A sum of squares for the cluster model in a field on a wheel with six spokes

Each site has a spin ½ with Pauli matrices X, Y, Z, and a string is a product of these. Enclose the lowest eigenvalue E₀ of
  (a) H = −X₁Z₂Z₆Z₇ − Z₁X₂Z₃Z₇ − Z₂X₃Z₄Z₇ − Z₃X₄Z₅Z₇ − Z₄X₅Z₆Z₇ − Z₁Z₅X₆Z₇ − 2Z₁Z₂Z₃Z₄Z₅Z₆X₇ − 3X₁ − 3X₂ − 3X₃ − 3X₄ − 3X₅ − 3X₆ − 3X₇
  (b) H = −4X₁Z₂Z₆Z₇ − 4Z₁X₂Z₃Z₇ − 4Z₂X₃Z₄Z₇ − 4Z₃X₄Z₅Z₇ − 4Z₄X₅Z₆Z₇ − 4Z₁Z₅X₆Z₇ − 3Z₁Z₂Z₃Z₄Z₅Z₆X₇ − 3X₁ − 3X₂ − 3X₃ − 3X₄ − 3X₅ − 3X₆ − X₇

Bounds are rounded outwards (lower ones down, upper ones up). Unless stated otherwise, percentages come from the rounded numbers as printed.

(a) Giving each term its own lowest eigenvalue, E₀ ≥ −29. The aim is to write the energy as a constant plus squares A†A, whose means cannot be negative. H is unchanged by the site permutations (1 2 3 4 5 6) and (1 3)(4 6). Average the ground state over the group that these generate, and write ≃ between operators that then have equal means. Then H ≃ −6Z₁X₂Z₃Z₇ − 2Z₁Z₂Z₃Z₄Z₅Z₆X₇ − 18X₁ − 3X₇. In A†A, two strings with real coefficients leave a cross term only if they commute, and a relative factor i reverses that. Take
  A₁ = 6Z₁Z₅X₆Z₇ − Z₁Z₂Z₃Z₄Z₅Z₆X₇ + iZ₃X₄Z₅Y₇ − 5iZ₁Z₅X₆Y₇
    A₁†A₁ = 63 − 12Z₂Z₃Z₄Y₆Y₇ + 12Z₁Z₃X₄X₆X₇ − 60X₇ − 10Z₁Z₃X₄X₆ ≃ 63 − 12Z₁Z₂Z₃Y₅Y₇ + 12X₁Z₂Z₄X₅X₇ − 60X₇ − 10X₁Z₂Z₄X₅
  A₂ = 10 − Z₂X₃Z₄Z₇ − 2Z₄X₅Z₆Z₇ − Z₁Z₂Z₃Z₄Z₅Z₆X₇ − 9X₄ + iX₁Z₂Z₆Y₇
    A₂†A₂ = 188 − 20Z₂X₃Z₄Z₇ − 40Z₄X₅Z₆Z₇ − 20Z₁Z₂Z₃Z₄Z₅Z₆X₇ − 180X₄ + 4Z₂X₃X₅Z₆ + 2Z₁Y₃Z₅Z₆Y₇ − 2X₁X₃Z₄Z₆X₇ + 4Z₁Z₂Z₃Y₅Y₇ − 4X₁Z₂Z₄X₅X₇ ≃ 188 − 60Z₁X₂Z₃Z₇ − 20Z₁Z₂Z₃Z₄Z₅Z₆X₇ − 180X₁ + 4X₁Z₂Z₄X₅ + 6Z₁Z₂Z₃Y₅Y₇ − 6X₁Z₂Z₄X₅X₇
Let W = A₁†A₁ + 2A₂†A₂, and compare it with the energy term by term:
operator | coefficient in W | in 20H
Z₁X₂Z₃Z₇ | 2·(−60) = −120 | −120
Z₁Z₂Z₃Z₄Z₅Z₆X₇ | 2·(−20) = −40 | −40
X₁ | 2·(−180) = −360 | −360
X₇ | −60 | −60
Z₁Z₂Z₃Y₅Y₇ | −12 + 2·6 = 0 | 0
X₁Z₂Z₄X₅X₇ | 12 + 2·(−6) = 0 | 0
X₁Z₂Z₄X₅ | −10 + 2·4 = −2 | 0
1 | 63 + 2·188 = 439 | 0
So 20H ≃ W − 439 + 2X₁Z₂Z₄X₅. As ⟨W⟩ ≥ 0 and no string's mean exceeds 1 in size, E₀ ≥ (−439 − 2)/20 = −22.05.

For an upper bound, take the state with X₁ = X₂ = X₃ = X₄ = X₅ = X₆ = X₇ = 1. Only products of the fixed strings have nonzero means, so ⟨X₁Z₂Z₆Z₇⟩ = ⟨Z₁X₂Z₃Z₇⟩ = ⟨Z₂X₃Z₄Z₇⟩ = ⟨Z₃X₄Z₅Z₇⟩ = ⟨Z₄X₅Z₆Z₇⟩ = ⟨Z₁Z₅X₆Z₇⟩ = ⟨Z₁Z₂Z₃Z₄Z₅Z₆X₇⟩ = 0. This gives ⟨H⟩ = −3 − 3 − 3 − 3 − 3 − 3 − 3 = −21.

Hence −22.05 ≤ E₀ ≤ −21, a gap of 5.0% of the trial energy's depth below the spectrum's mean (at 0). Numerically (uncertified) E₀ ≈ −21.4524, so the lower bound has 57% of the slack. Of the unrounded lower bound's slack in the ground state, in shares rounded to add up, the squares in turn hold 41%, 42%, and the leftover terms 17%.

(b) Term by term, E₀ ≥ −46. Average as before. Then H ≃ −24Z₁X₂Z₃Z₇ − 3Z₁Z₂Z₃Z₄Z₅Z₆X₇ − 18X₁ − X₇. Take
  A₁ = 2Z₂X₃Z₄Z₇ − 2Z₁Z₂Z₃Z₄Z₅Z₆X₇ + iX₁Z₂Y₆Z₇ − iZ₂X₃Z₄Y₇
    A₁†A₁ = 10 − 8Z₁Y₃Z₅Z₆Y₇ − 4X₇ − 4Y₁Z₃Z₄Z₅X₆Y₇ ≃ 10 − 8Z₁Z₂Z₃Y₅Y₇ − 4X₇ − 4Y₁X₂Z₃Z₄Z₅Y₇
  A₂ = 7 − 4Z₁Z₅X₆Z₇ − 2Z₁Z₂Z₃Z₄Z₅Z₆X₇ − 6X₃ − 5iZ₁X₂Y₃Z₇ + 3iY₁Z₅X₆Z₇
    A₂†A₂ = 139 − 56Z₁Z₅X₆Z₇ − 28Z₁Z₂Z₃Z₄Z₅Z₆X₇ − 84X₃ + 16Z₂Z₃Z₄Y₆Y₇ + 48Z₁X₃Z₅X₆Z₇ − 24X₁ + 20Y₂X₃Z₄Z₅Z₆Y₇ − 12X₁Z₂Z₃Z₄Y₆Y₇ − 60Z₁X₂Z₃Z₇ ≃ 139 − 116Z₁X₂Z₃Z₇ − 28Z₁Z₂Z₃Z₄Z₅Z₆X₇ − 108X₁ + 16Z₁Z₂Z₃Y₅Y₇ + 48Z₁X₂Z₃X₅Z₇ + 8Y₁X₂Z₃Z₄Z₅Y₇
  A₃ = 6Z₄X₅Z₆Z₇ − 2X₂ − 3iZ₄X₅Y₆Z₇ − 5X₁Z₂Z₄X₅
    A₃†A₃ = 74 − 24X₂Z₄X₅Z₆Z₇ − 36X₆ − 60X₁Z₂Z₆Z₇ ≃ 74 − 24Z₁X₂Z₃X₅Z₇ − 36X₁ − 60Z₁X₂Z₃Z₇
Let W = 2A₁†A₁ + A₂†A₂ + 2A₃†A₃:
operator | in W | in 10H
Z₁X₂Z₃Z₇ | −116 + 2·(−60) = −236 | −240
Z₁Z₂Z₃Z₄Z₅Z₆X₇ | −28 | −30
X₁ | −108 + 2·(−36) = −180 | −180
X₇ | 2·(−4) = −8 | −10
Z₁Z₂Z₃Y₅Y₇ | 2·(−8) + 16 = 0 | 0
Y₁X₂Z₃Z₄Z₅Y₇ | 2·(−4) + 8 = 0 | 0
Z₁X₂Z₃X₅Z₇ | 48 + 2·(−24) = 0 | 0
1 | 2·10 + 139 + 2·74 = 307 | 0
So 10H ≃ W − 307 − 4Z₁X₂Z₃Z₇ − 2Z₁Z₂Z₃Z₄Z₅Z₆X₇ − 2X₇. Thus E₀ ≥ (−307 − 4 − 2 − 2)/10 = −63/2 = −31.5.

For an upper bound, start from the state with Z₁Z₂Z₃Z₄Z₅Z₆X₇ = Z₁X₂Z₃Z₇ = Z₂X₃Z₄Z₇ = Z₃X₄Z₅Z₇ = Z₁Z₅X₆Z₇ = X₁Z₂Z₆Z₇ = Z₄X₅Z₆Z₇ = 1. With c = cos θ and s = sin θ, U = exp(iθG/2) has U†PU = cP + i·sPG if P anticommutes with G. Apply U in turn for
  G = X₁Z₂Y₆Z₇, c₁ = 24/25, s₁ = −7/25
  G = Y₂X₃Z₄Z₇, c₂ = 24/25, s₂ = −7/25
  G = Z₁Y₅X₆Z₇, c₃ = 24/25, s₃ = −7/25
  G = Z₁X₂Y₃Z₇, c₄ = 24/25, s₄ = −7/25
Only products of the fixed strings have nonzero means in the starting state, so ⟨X₁Z₂Z₆Z₇⟩ = c₁c₂ = 576/625, ⟨Z₁X₂Z₃Z₇⟩ = c₄ = 24/25, ⟨Z₂X₃Z₄Z₇⟩ = c₂ = 24/25, ⟨Z₃X₄Z₅Z₇⟩ = c₃c₄ = 576/625, ⟨Z₄X₅Z₆Z₇⟩ = c₁ = 24/25, ⟨Z₁Z₅X₆Z₇⟩ = c₃ = 24/25, ⟨Z₁Z₂Z₃Z₄Z₅Z₆X₇⟩ = c₁c₂c₃c₄ = 331776/390625, ⟨X₁⟩ = ⟨X₄⟩ = ⟨X₇⟩ = 0, ⟨X₂⟩ = −s₂ = 7/25, ⟨X₃⟩ = −s₄ = 7/25, ⟨X₅⟩ = −s₃ = 7/25, ⟨X₆⟩ = −s₁ = 7/25. This gives ⟨H⟩ = −4·(576/625) − 4·(24/25) − 4·(24/25) − 4·(576/625) − 4·(24/25) − 4·(24/25) − 3·(331776/390625) − 3·(7/25) − 3·(7/25) − 3·(7/25) − 3·(7/25) ≤ −28.6408.

Hence −31.5 ≤ E₀ ≤ −28.6408, a gap of 10% of the trial energy's depth below the spectrum's mean (at 0). Numerically E₀ ≈ −29.8310, so the lower bound has 58% of the slack. The squares hold 35%, 24%, 23%, and the leftover terms 18%.